Delsarte–Yudin bounds for 47 pure states on ℂP⁴ with the Yukawa repulsion exp(−3r)/r

N = 47 pure states of a system with 5 levels act as classical particles. Unit vectors x and y have the distance r = √(1 − |⟨x,y⟩|²). The energy E sums exp(−3r)/r over all 1081 pairs, and E₀ is its minimum.

Bounds are rounded outwards (lower ones down, upper ones up). Gaps come from the printed bounds.

Write exp(−3r)/r as f(t), with t = |⟨x,y⟩|². The zonal polynomials of ℂP⁴ are P₁ = (5t − 1)/4, P₂ = (21t² − 12t + 1)/10, P₃ = (84t³ − 84t² + 21t − 1)/20, P₄ = (330t⁴ − 480t³ + 216t² − 32t + 1)/35, … By the addition theorem, each structure factor S_k = 1 + (2/47) Σ_pairs P_k(t) is a sum of squares. For h = Σ c_k P_k,
E = 1104.5 c₀ − 23.5 h(1) + Σ_pairs (f − h) + 23.5 Σ_(k≥1) c_k S_k,
so E₀ ≥ 1104.5 c₀ − 23.5 h(1) if h ≤ f and c₁, c₂, … ≥ 0.

Where should h touch f? The uniform moments are ⟨t^j⟩ = 1/5, 1/15, 1/35, … If S₁ to S_m vanished, a particle's 46 partners would have Σ t^j = 47⟨t^j⟩ − 1 = 42/5, 32/15, 12/35, … up to j = m. Rule m, the Gauss or Radau quadrature for these sums, puts w partners at each root t of a polynomial. As f's derivatives are nonnegative, its Hermite interpolant there is an h ≤ f. Each has c_k ≥ 0, and proves E₀ ≥ 23.5 Σ w f. The last column is the rule's own 1 + Σ w P_(m+1)(t), which no real configuration can make negative. All entries are calculated from the unrounded t and w.
m | polynomial | t (w) | f(t) | lower bound | S_(m+1)
1 | 115t − 21 | 0.183 (46) | 0.07343 | 79.37 | −1.3
2 | t(63t − 16) | 0 (12.93), 0.254 (33.08) | 0.04979, 0.08675 | 82.551 | 0.84
At m = 3, 231t² + 18t − 14 has a root outside (0, 1). Rule 2 has S₄ = 1.7, S₅ = 0.47, S₆ = 1.2, S₇ = 0.97, S₈ = 1.0, and nothing negative up to k = 14, so by duality those degrees add nothing.

For an explicit h of degree 2, round the nodes to 0, 0.25, 0.25 (doubled where h is tangent). Calculated unrounded and shown to 6 decimals, f's divided differences are
order 0: 0.049787, 0.085929, 0.085929
order 1: 0.144567, 0.206119
order 2: 0.246207
h = 0.049787 + 0.144567t + 0.246207t(t − 0.25)
= 0.049787 + 0.083015t + 0.246207t²
= 0.082804 + 0.178964 P₁ + 0.117242 P₂.
Here f − h = t(t − 0.25)² f⁽³⁾(ξ)/6 ≥ 0, h(1) = 0.37901 and E₀ ≥ 82.55.

The best of 1000 numerical descents has, numerically, 4 kinds of site (18 + 18 + 9 + 2), with t from 0 to 0.317. Its verified energy gives 82.551 ≤ E₀ ≤ 82.677. Random positions average 95.40, so the correlation energy (the amount that the upper bound saves) is 12.72. Relative to the correlation energy, the gap is 26% at degree 1 and 0.99% at 2.

Of the remaining gap of 0.126, Σ (f − h) supplies 33.6% (all shares are uncertified, and from unrounded values). Here the trial's pairs are assigned to the relaxed optimum's nearest shell in t:
r | partners, relaxed | partners, trial | share of gap
0.864 | 33.1 | 32.98 | 28.6%
1.000 | 12.9 | 13.02 | 5.0%
The S_k supply 66.4%. Forbidding P_k at degree 2 adds the last column to the relative gap. A 0 means zero within the solvers' tolerance.
k | c_k | relaxed S_k | trial S_k | share of gap | loss
1 | 0.180 | 0 | 7.7×10⁻⁵ | 0.3% | 226%
2 | 0.119 | 0 | 0.030 | 66.1% | 25%

No slack term can exceed the gap, so a ground state has every r ≥ 0.54 (by interval bounds on the last f − h; the trial's least is 0.826) and S₁ ≤ 0.126/(23.5c₁) ≤ 0.030.